Moment bounds for a square of two-orbital ions with seven electrons

The cluster has eight orbitals and seven electrons, with model parameters in eV:
- ions A, B, C and D: orbitals a and b at ε = 0, with a raised by 0.3; U = 2.5, J = 0.5
Each atom has Σ εᵢnᵢ + U Σ nᵢ↑nᵢ↓, plus Kanamori's (U − 5J/2)nᵢnⱼ − 2J Sᵢ·Sⱼ + J(c†ᵢ↑c†ᵢ↓cⱼ↓cⱼ↑ + h.c.) for each pair of its orbitals. The hopping −t Σσ (c†ᵢσ cⱼσ + h.c.) has t = 0.6 for A(a)–B(a), B(a)–C(a), C(a)–D(a) and A(a)–D(a); t = 0.3 for A(b)–B(b), B(b)–C(b), C(b)–D(b) and A(b)–D(b).

E(S) is this finite model's lowest energy with total spin S, measured from 3.9 eV, the rounded minimum without hopping. Do high-degree operators on single atoms or bilinears between atoms give the better lower bound?

Bounds are rounded outwards (lower ones down, upper ones up, after a tiny safety margin that can shift even round values). Gaps and percentages come from the printed numbers.

Writing n(s) for n electrons with spin s, the interacting atoms have these lowest energies at and near their fillings:
- A, B, C and D: 0(0) at 0; 1(1/2) at 0; 2(0) at 2.217; 2(1) at 1.3; 3(1/2) at 5.3

Without hopping, a lowest state has 1(1/2) on A, 2(1) on B, 2(1) on C and 2(1) on D, at 1.3 + 1.3 + 1.3. With it, numerical eigenvectors give E(1/2) ≤ −1.7385, E(3/2) ≤ −1.6206, E(5/2) ≤ −1.4215 and E(7/2) ≤ −1.1999. For certified lower bounds we minimize ⟨H⟩ over symmetric moments that make ⟨X†Y⟩ positive semidefinite for X and Y in one list for the whole cluster, in a state annihilated by Σnᵢ − 7, by the total Sᶻ − S and S⁺, and by operators that lead to an impossible sector. The list always has 1, c, c† and the bilinears within each atom.

One route adds the bilinears between atoms, which gives the D, Q and G conditions. The other makes each interacting atom's density matrix positive, and adds the spin-½ parts of its cubic operators c†cc and quintic ones c†c†ccc, with adjoints, in which just one orbital, a hopping one, appears an odd number of times. For example, with A's orbitals numbered in order, the commutator of c₁↑ with that atom's energy is 0.3c₁↑ + 2.5n₁↓c₁↑ + n₂↑c₁↑ + 1.5n₂↓c₁↑ − 0.5S⁻₂c₁↓ + 0.5c†₁↓c₂↓c₂↑. Spin dressing adds Sᶻc↑ + S⁻c↓, with an ion's spin and another atom's hopping electron.

constraints | moments for each S | seconds | E(1/2) ≥ | E(3/2) ≥ | E(5/2) ≥ | gap/|E(1/2)|
atomic density matrices | 85, 85, 85 | 0.4 | −3.601 | −3.601 | −2.701 | 107%
those + cubic | 197, 197, 197 | 0.6 | −2.389 | −2.220 | −1.867 | 37%
those + cubic + quintic | 437, 437, 437 | 1.7 | −2.335 | −2.168 | −1.833 | 34%
DQG | 260, 260, 260 | 1.3 | −2.166 | −1.974 | −1.4880 | 25%
DQG + atomic density matrices | 265, 265, 265 | 1.3 | −2.163 | −1.973 | −1.4873 | 24%
both routes | 585, 585, 585 | 2.8 | −2.052 | −1.903 | −1.4485 | 18%
both + spin dressing | 773, 773, 773 | 6.1 | −1.909 | −1.815 | −1.4452 | 9.8%

For the doublet, which hopping takes down to −1.74 eV, the atomic route leaves 1.4 times the gap that DQG does. The trial states put the quartet 117.9 meV above the doublet, but the best bracket on E(3/2) is 194.4 meV wide, so the table doesn't prove that order. These are some uncertified optimal moments for S = 1/2, each rounded on its own, where a hop is Σσ (c†c + h.c.).

mean of | first row | with cubic | DQG | last row | trial state, symmetrized
electrons in A(a) | 0.750 | 0.804 | 0.801 | 0.787 | 0.751
electrons in A(b) | 1.000 | 0.946 | 0.949 | 0.963 | 0.999
spin squared on A | 1.688 | 1.514 | 1.535 | 1.472 | 1.477
hop A(a)–B(a) | 1.000 | 0.897 | 0.779 | 0.804 | 0.794
hop A(b)–B(b) | 1.000 | 0.728 | 0.575 | 0.610 | 0.537
spin product of A and B | −0.398 | −0.453 | −0.767 | −0.802 | −0.822

Scaling every hopping changes the comparison as follows.

S | factor | E(S) ≤ | with cubic | gap | DQG | gap
1/2 | 0.25 | −0.2537 | −0.423 | 67% | −0.554 | 118%
1/2 | 0.5 | −0.6329 | −0.983 | 55% | −1.014 | 60%
1/2 | 2 | −4.6595 | −5.631 | 21% | −5.053 | 8.4%
1/2 | 4 | −11.3596 | −12.596 | 11% | −11.671 | 2.7%
3/2 | 0.25 | −0.2802 | −0.415 | 48% | −0.511 | 82%
3/2 | 0.5 | −0.6428 | −0.948 | 47% | −0.923 | 44%
3/2 | 2 | −4.4566 | −5.198 | 17% | −4.727 | 6.1%
3/2 | 4 | −11.1776 | −11.831 | 5.8% | −11.312 | 1.2%
5/2 | 0.25 | −0.2923 | −0.3913 | 34% | −0.407 | 39%
5/2 | 0.5 | −0.6269 | −0.850 | 36% | −0.7048 | 12%
5/2 | 2 | −3.8253 | −4.272 | 12% | −3.8404 | 0.39%
5/2 | 4 | −9.6358 | −9.759 | 1.3% | −9.6375 | 0.018%